The low levels of an electron and 8 charges in a centred pentagonal bipyramid

Centre 1 (charge 10) is at (0,0,0); centres 2–6 (charge −1) are at height z = 0, 2 from the z axis, at azimuths 0°, 72°, …, 288°; centre 7 (charge −1) is at (0,0,2); centre 8 (charge −1) is at (0,0,−2). They are held fixed. An electron in ℝ³, at distances r₁, …, r₈ from them, has H = −½Δ − 10/r₁ + 1/r₂ + … + 1/r₈ in atomic units. Which levels lie below −1.125, and in what order?

Bounds are rounded outwards (lower ones down, upper ones up). Gaps come from the printed bounds.

The point group D₅h makes the sites within {2–6} and {7,8} equivalent. Its 8 symmetry sectors are named here by a function that belongs to each, about the centroid, (s) being the invariant one and φ the azimuth; (x,y), (xy), (xz) and (xyz) are 2-fold. The second level of (s) is called 2(s). One s orbital on each of the 8 sites spans 3×(s), (x,y), (z) and (xy), and the 24 p orbitals span 2×(s), 4×(x,y), 3×(z), 2×(xy), 2×(xz), (xyz) and (sin 5φ).

Charge 10 alone has shells at −50, −25/2 and −50/9, and the others add 3.50 at its site. First-order perturbation theory within each shell is uncertified, and its states, described in brackets, needn't resemble the true ones. Matched to each sector's levels by rank, it puts 1(s) (1s) near −46.50, 1(z) (2p) near −9.008, 2(s) (2s) near −9.000, 1(x,y) (2p) near −8.996, 1(xz) (3d) near −2.124, 2(z) (3p) near −2.118, 3(s) (mostly 3s) near −2.101, 2(x,y) (3p) near −2.055, 1(xy) (3d) near −2.029 and 4(s) (mostly 3d) near −1.994.

By Birman–Schwinger, the levels below −(1.5)²/2 are as many as the eigenvalues above 1.5 of Σ ZᵢPᵢₙ/n, where Zᵢ is site i's charge and Pᵢₙ projects on its shell n of Sturmians (hydrogen orbitals with exponent 1.5) in the inner product of −½Δ + 1.125. Past shell N, 0 ≤ 1/n ≤ 1/(N+1). The count is largest with 1/(N+1) for the charge 10 and 0 for the negative ones, and smallest the other way round. The larger count is finite once 10/(N+1) < 1.5, from N = 6 on. Interval arithmetic gives these numbers of levels in each sector, and of states in all:
N | (s) | (x,y) | (z) | (xy) | (xz) | others | states | time
2 | ≥2 | ≥1 | ≥1 | ≥0 | ≥0 | ≥0 | ≥5 | 9 ms
3 | ≥2 | ≥1 | ≥1 | ≥0 | ≥0 | ≥0 | ≥5 | 10 ms
4 | ≥2 | ≥1 | ≥1 | ≥0 | ≥0 | ≥0 | ≥5 | 10 ms
6 | 3–4 | 1–3 | 1–3 | 1–2 | 1 | 0–1 | 10–21 | 50 ms
8 | 4 | 2 | 2 | 1 | 1 | 0 | 14 | 0.1 s
So exactly 14 states, not counting spin, lie below −1.125.

Moving the exponent from 1.5 until a count changes encloses each level E.
level | N=4 (0.1 s) | N=8 (0.5 s) | N=12 (3.1 s) | functions | last gap/(−E)
1(s) | [−50.1, −36.9] | [−50.0, −42.5] | [−49.2, −44.5] | 372 | 11%
2(s) | [−12.2, −5.8] | [−9.63, −7.52] | [−9.56, −8.13] | 372 | 18%
3(s) | [−4.9, −0.7] | [−3.31, −1.61] | [−2.55, −1.88] | 372 | 36%
4(s) | [−3.66, −0.52] | [−2.71, −1.15] | [−2.34, −1.48] | 372 | 58%
1(x,y) | [−12.4, −6.2] | [−11.0, −8.2] | [−9.84, −8.68] | 567 | 13%
2(x,y) | [−3.94, −0.65] | [−2.75, −1.24] | [−2.67, −1.63] | 567 | 64%
1(z) | [−12.5, −6.3] | [−11.0, −8.2] | [−9.85, −8.69] | 319 | 13%
2(z) | [−3.99, −0.71] | [−2.80, −1.34] | [−2.72, −1.72] | 319 | 58%
1(xy) | [−4.81, −0.65] | [−3.30, −1.66] | [−2.56, −1.90] | 559 | 35%
1(xz) | [−4.84, −0.98] | [−3.35, −1.81] | [−2.61, −2.01] | 473 | 30%
Of 37 pairs of levels in different sectors, these columns order 20, 20 and 20. N = 12 proves 1(s) < (1(z), 1(x,y), 2(s), not fully ordered) < (2(z), 2(x,y), 1(xz), 1(xy), 3(s), 4(s), not fully ordered).

The counts are also what Lehmann's method needs. If (H−λ)(H+1.125) is negative on the span of m independent trial functions of a sector, the top m of its counted levels lie above λ. With Ritz's upper bounds, even-tempered s, p, d and f Gaussians of that symmetry give
1(s) in [−46.5033, −46.4999], 2(s) in [−9.0030, −8.9999], 3(s) in [−2.142, −2.128] and 4(s) in [−2.049, −2.004] (180 functions, 18 s);
1(x,y) in [−8.9981, −8.9961] and 2(x,y) in [−2.0866, −2.0790] (154 functions, 48 s);
1(z) in [−9.0093, −9.0074] and 2(z) in [−2.1463, −2.1393] (113 functions, 12 s);
1(xy) in [−2.084, −2.037] (137 functions, 42 s);
1(xz) in [−2.171, −2.131] (82 functions, 29 s).
Taking the better of each pair of bounds, 1(s) < 1(z) < 2(s) < 1(x,y) < (1(xz), 2(z), 3(s), not fully ordered) < (2(x,y), 1(xy), 4(s), not fully ordered).

The first excitation, to 1(z), costs between 37.4 and 37.5. Among the pairs of levels in different sectors that the first-order estimate orders, these bounds confirm 32 and reverse none.

With all lengths times 1.5, N = 12 gives 1(s) in [−50.0, −44.7], 1(z) in [−11.5, −9.5], 2(s) in [−10.6, −9.1], 1(x,y) in [−11.5, −9.5], 1(xz) in [−3.94, −3.05], 2(z) in [−3.70, −2.74], 3(s) in [−3.92, −3.03], 2(x,y) in [−3.68, −2.71], 1(xy) in [−3.92, −3.02] and 4(s) in [−3.55, −2.60]. These enclosures don't show that any pair changes order.